Bose–Hubbard model on the simple orthorhombic lattice at fixed chemical potential: moment bootstrap

Each site of the infinite simple orthorhombic lattice holds any number of bosons, n = b†b. A site has 2 a-axis bonds, 2 b-axis bonds and 2 c-axis bonds.
H = −Σ_a-axis (b_i†b_j + h.c.) − ¼ Σ_b-axis (b_i†b_j + h.c.) − ½ Σ_c-axis (b_i†b_j + h.c.) + 4 Σ n_i(n_i − 1) − Σ n_i.
Bound e, the lowest energy per site over all particle numbers.

Bounds and proved ranges are rounded outwards (lower ends down, upper ends up). Gaps come from the rounded bounds.

For a first lower bound, dropping (b_i − b_j)†(b_i − b_j) ≥ 0 from every bond leaves 4n(n − 1) − (9/2)n on each site. For n = 0, 1, 2, … this convex function starts 0, −9/2, −1, 21/2, so e ≥ −9/2.

Trial states give the upper bounds −2.186 from a mean-field product with ⟨n⟩ = 0.87 and |⟨b⟩| = 0.82; −2.228 from a product of clusters of 4 sites.

The bootstrap works with the moments of a large periodic lattice's ground state, which stays a ground state when averaged over the space group, complex conjugation and the global phase. Let 1 be a neighbour of site 0 across an a-axis bond, 2 be a neighbour across a b-axis bond and 3 be a neighbour across a c-axis bond, and average over the choices. Then
e = −⟨n⟩ + 4⟨b†²b²⟩ − 2⟨b₀†b₁⟩ − ½⟨b₀†b₂⟩ − ⟨b₀†b₃⟩.
Minimizing this under constraints that the ground state obeys gives a lower bound. For any operators O, the matrix ⟨O†O′⟩ is positive (positivity), and ⟨[H, O]⟩ = 0 (stationarity). As no O can lower the energy, the matrix G(O, O′) = ½⟨O†[H, O′] + O′†[H, O]⟩ is positive too (stability). For example,
G(b, b) = ⟨n⟩ − 8⟨b†²b²⟩ + 2⟨b₀†b₁⟩ + ½⟨b₀†b₂⟩ + ⟨b₀†b₃⟩
G(b†, b†) = −1 + 15⟨n⟩ + 8⟨b†²b²⟩ − 2⟨b₀†b₁⟩ − ½⟨b₀†b₂⟩ − ⟨b₀†b₃⟩
G(n, n) = 2⟨b₀†b₁⟩ + ½⟨b₀†b₂⟩ + ⟨b₀†b₃⟩
G(b², b²) = −6⟨b†²b²⟩ − 16⟨b†³b³⟩ + 4⟨b₀†²b₀b₁⟩ + ⟨b₀†²b₀b₂⟩ + 2⟨b₀†²b₀b₃⟩
G(b†b², b†b²) = −7⟨b†²b²⟩ − 23⟨b†³b³⟩ − 8⟨b†⁴b⁴⟩ + 4⟨b₀†²b₀b₁⟩ + ⟨b₀†²b₀b₂⟩ + 2⟨b₀†²b₀b₃⟩ + 2⟨b₀†³b₀²b₁⟩ + ½⟨b₀†³b₀²b₂⟩ + ⟨b₀†³b₀²b₃⟩
G(b†², b†²) = 12 + 120⟨n⟩ + 102⟨b†²b²⟩ + 16⟨b†³b³⟩ − 8⟨b₀†b₁⟩ − 2⟨b₀†b₂⟩ − 4⟨b₀†b₃⟩ − 4⟨b₀†²b₀b₁⟩ − ⟨b₀†²b₀b₂⟩ − 2⟨b₀†²b₀b₃⟩
G(b, b†b²) = −7⟨b†²b²⟩ − 8⟨b†³b³⟩ + 2⟨b₀†²b₀b₁⟩ + ½⟨b₀†²b₀b₂⟩ + ⟨b₀†²b₀b₃⟩

The first rung is positivity for the operators 1, b₀², b₀³, and b, b† and n on site 0 and its 6 neighbours. Later rungs add stationarity and stability, which grow with the moments in use, and these groups of operators with their adjoints (not counting any that the first rung has):
hops (12 operators): b_i†b_j, n_j on bonds at site 0
far (36 operators): b within two steps
cubics (62 operators): b_i, n_i b_i, n_i b_j, b_i†b_j² on the hops' bonds
pairs (25 operators): b_i², b_i b_j there
quartics (37 operators): b_i†²b_i², b_i†²b_i b_j, n_i n_j there
integers: ⟨O†(n₀ − m)(n₀ − m − 1)O′⟩ is positive, for m = 0…3 and O of degree 2 or less
Each dual certificate is checked in interval arithmetic. Its residual is controlled by a priori bounds ⟨b†ᵏbᵏ⟩ ≤ 1.6, 0.88, 0.65, 0.55, … for k = 1, 2, …, which follow from G(bᵏ, bᵏ) ≥ 0.

Each row keeps the earlier constraints. Where there was a choice, the first column shows the gap that each candidate would leave, and the best was taken. Gaps to −2.228 are relative to the size of the best trial state's hopping energy, which is 2.35.
gap if added | added | moments | largest matrix | e ≥ | gap | seconds (other candidates excluded)
– | first rung | 21 | 8 | −4.516 | 97% | 0.03
– | stationarity and stability | 40 | 8 | −4.516 | 97% | 0.03
hops 22%, far 97%, cubics 19%, pairs 97%, quartics 86%, integers 97% | cubics | 196 | 38 | −2.684 | 19% | 0.1
hops 14%, far 18%, pairs 17%, quartics 15%, integers 15% | hops | 322 | 38 | −2.546 | 14% | 0.3
far 13%, pairs 13%, quartics 10%, integers 11% | quartics | 1618 | 57 | −2.473 | 10% | 6
far 8.0%, pairs 10%, integers 9.9% | far | 2277 | 57 | −2.417 | 8.0% | 17
pairs 7.7%, integers 7.3% | integers | 2277 | 57 | −2.399 | 7.3% | 17
– | pairs | 2277 | 57 | −2.397 | 7.2% | 19
The last rung has 199 stationarity equations. Its gap is 18% without stability, 11%* without quartics, 10% without cubics, 9.8% without far, 9.6% without hops, 7.7% without integers, 7.4% without stationarity and 7.3% without pairs. An asterisk means that the solver stalled short of the optimum, and the entry is the best that was certified with those constraints or some of them.

Some optimal moments of the first and last rungs follow. They are uncertified, and quantities at an optimum use their unrounded values. Extremizing a moment on the last rung, with the energy held below the best trial state's, proves a range for it. A dash marks a first-rung moment that isn't in e, or a range that wasn't calculated.
moment | first rung | last rung | proved range
⟨n⟩ | 1.06 | 0.90 | 0.79 to 1.00
⟨b†²b²⟩ | 0.07 | 0.23 | 0.14 to 0.31
⟨b₀†b₁⟩ | 1.06 | 0.71 | 0.55 to 0.77
⟨b₀†b₂⟩ | 1.063 | 0.654 | –
⟨b₀†b₃⟩ | 1.063 | 0.678 | –
⟨n₀n₁⟩ | – | 0.737 | –
⟨b†³b³⟩ | – | 0.026 | –
At the last optimum, G(b, b†b²)² ≤ G(b, b) G(b†b², b†b²) reads 0.537² ≤ 1.48 × 0.576. The bounds leave open whether the density is exactly 1. In all, −2.397 ≤ e ≤ −2.228. Fitted to the last rung's moments, the operator A ≈ b₀ + 1.33n₀b₀ − 0.44 Σ_a-axis b_j − 0.14 Σ_b-axis b_j − 0.16 Σ_c-axis b_j + 0.035n₀ Σ_a-axis b_j + 0.021n₀ Σ_b-axis b_j + 0.023n₀ Σ_c-axis b_j − 0.19 Σ_a-axis n_j b_j − 0.1 Σ_b-axis n_j b_j − 0.011 Σ_c-axis n_j b_j has ⟨A†A⟩ = 0.0034 before rounding, against 0.90 for its first term alone, so its square is a nearly tight constraint.

With stationarity, stability, cubics, hops and quartics added, at other chemical potentials:
coefficient of Σ n | e ≥ | trial state's e | ⟨n⟩
3 | −0.076 | −0.034 | 0.06 to 0.28
1 | −0.93 | −0.76 | 0.42 to 0.77
−3 | −4.51 | −4.23 | 0.95 to 1.30
−5 | −7.06 | −6.75 | 1.21 to 1.57